Building the Kantorovich potential of three electrons on 9 sites of a simple cubic lattice

A finite lattice model has three electrons, at most one per site. The sites are A (0,1,0), B (1,1,0), C (0,2,0), D (1,2,0), E (1,0,1), F (0,1,1), G (1,1,1), H (0,2,1), J (1,2,1). The Coulomb pair energy 100/r is rounded to w = 100, 71, 58, 50, 45, 41 at squared distances r² = 1, 2, 3, 4, 5, 6. The mean occupations are ρ = A 0.2, B 0.25, C 0.2, D 0.25, E 0.6, F 0.25, G 0.4, H 0.25, J 0.6. A plan is a mixture of configurations (lists of occupied sites) with these means, and V is the least mean repulsion of any plan. No quantum state with these occupations has less.

The pair energies are
    B   C   D  E   F   G   H   J
A 100 100  71 58 100  71  71  58
B      71 100 71  71 100  58  71
C         100 41  71  58 100  71
D             45  58  71  71 100
E                 71 100  45  50
F                    100 100  71
G                         71 100
H                            100

Given any potential u on the sites, call a configuration's repulsion minus its sum of u its net energy. If c is the lowest of the 84 net energies, averaging gives V ≥ c + Σ u_i ρ_i. Start from u = 0. The lowest configuration is DEH, so V ≥ c = 45 + 71 + 45 = 161.

If every lowest configuration has at most k electrons in a set S, but ρ(S) > k, raising u on S by δ gains δ(ρ(S) − k), until a fuller configuration ties. Each step scans many sets for an S with a large gain. It lists the configurations that are lowest, then one that ties with them soonest and its present net energy.
1. S = ABCDFGHJ has ρ = 2.4 but gets 2 from DEH. ADG has 3 there, at 213, so δ = 52. Now u = (52, 52, 52, 52, 0, 52, 52, 52, 52), c = 57, V ≥ 181.8.
2. S = BEG has ρ = 1.25 but gets at most 1 from ADG, ADH, AGH, BCF, BCJ, BFJ, CFJ, DEH, DGH. BEH has 2 there, at 174 − 52 − 52 = 70, so δ = 13. Now u = (52, 65, 52, 52, 13, 52, 65, 52, 52), c = 44, V ≥ 185.05.
3. S = EFG has ρ = 1.25 but gets at most 1 from ADG, AGH, BCF, BCJ, BEH, BFJ, DEH, DGH. DEF has 2 there, at 174 − 52 − 13 − 52 = 57, so δ = 13. Now u = (52, 65, 52, 52, 26, 65, 78, 52, 52), c = 31, V ≥ 188.3.
4. S = BDEGJ has ρ = 2.1 but gets at most 2 from ADG, AGH, BCF, BEH, BFJ, DEF, DEH, DGH. BEJ has 3 there, at 192 − 65 − 26 − 52 = 49, so δ = 18. Now u = (52, 83, 52, 70, 44, 65, 96, 52, 70), c = −5, V ≥ 190.1.
5. S = EFGHJ has ρ = 2.1 but gets at most 2 from ADG, BEH, BEJ, BFJ, DEF, DEH, DGH. EFJ has 3 there, at 192 − 44 − 65 − 70 = 13, so δ = 18. Now u = (52, 83, 52, 70, 62, 83, 114, 70, 88), c = −41, V ≥ 191.9.
6. S = A has ρ = 0.2 but gets none from BEH, BEJ, BFJ, DEF, DEH, DGH, EFJ. AEJ has 1 there, at 166 − 52 − 62 − 88 = −36, so δ = 5. Now u = (57, 83, 52, 70, 62, 83, 114, 70, 88), c = −41, V ≥ 192.9.
7. S = C has ρ = 0.2 but gets none from AEJ, BEH, BEJ, BFJ, DEF, DEH, DGH, EFJ. CEJ has 1 there, at 162 − 52 − 62 − 88 = −40, so δ = 1. Now u = (57, 83, 53, 70, 62, 83, 114, 70, 88), c = −41, V ≥ 193.1.
8. S = ABCG has ρ = 1.05 but gets at most 1 from AEJ, BEH, BEJ, BFJ, CEJ, DEF, DEH, DGH, EFJ. BGH has 2 there, at 229 − 83 − 114 − 70 = −38, so δ = 3. Now u = (60, 86, 56, 70, 62, 83, 117, 70, 88), c = −44, V ≥ 193.25.
9. S = EFG has ρ = 1.25 but gets 1 from AEJ, BEH, BEJ, BFJ, BGH, CEJ, DGH. DEF has 2 there, at 174 − 70 − 62 − 83 = −41, so δ = 3. Now u = (60, 86, 56, 70, 65, 86, 120, 70, 88), c = −47, V ≥ 194.

The lowest configurations can now be mixed into ρ, and such a plan attains the bound:
probability | configuration | repulsion | sum of u
0.2 | AEJ | 58 + 58 + 50 = 166 | 213
0.2 | CEJ | 41 + 71 + 50 = 162 | 209
0.15 | BGH | 100 + 58 + 71 = 229 | 276
0.15 | DFG | 58 + 71 + 100 = 229 | 276
0.1 | BEJ | 71 + 71 + 50 = 192 | 239
0.1 | DGH | 71 + 71 + 71 = 213 | 260
0.1 | EFJ | 71 + 50 + 71 = 192 | 239
Hence V = 0.2·166 + 0.2·162 + 0.15·229 + 0.15·229 + 0.1·192 + 0.1·213 + 0.1·192 = 194, which is 96.81 below the mean field, Σ_{i<j} w_ij ρ_i ρ_j ≈ 290.81. Relative to that 96.81, the gap was 34% initially, 9.2% after step 2, 2.2% after step 5, 0.93% after step 7 and 0.77% after step 8.

Since c doesn't depend on ρ, the same u is a tangent bound for every other density:
charge moved | tangent bound | exact | an optimal plan
0.1 from C to H | 194 + 0.1·14 = 195.4 | 195.4 | 0.2 AEJ + 0.2 DGH + 0.2 EFJ + 0.15 BGH + 0.1 BEJ + 0.1 CEJ + 0.05 DFG
0.15 from E to A | 194 − 0.15·5 = 193.25 | 194.25 | 0.25 AEJ + 0.2 CEJ + 0.15 BFJ + 0.1 BGH + 0.1 DFG + 0.1 DGH + 0.05 ADG + 0.05 AGH
0.2 from C to A | 194 + 0.2·4 = 194.8 | 194.8 | 0.4 AEJ + 0.15 BGH + 0.15 DFG + 0.1 BEJ + 0.1 DGH + 0.1 EFJ
0.2 from F to G | 194 + 0.2·34 = 200.8 | 203.7 | 0.25 BEJ + 0.2 AGJ + 0.2 DGH + 0.1 CEG + 0.1 CEJ + 0.05 DEG + 0.05 EFJ + 0.05 EGH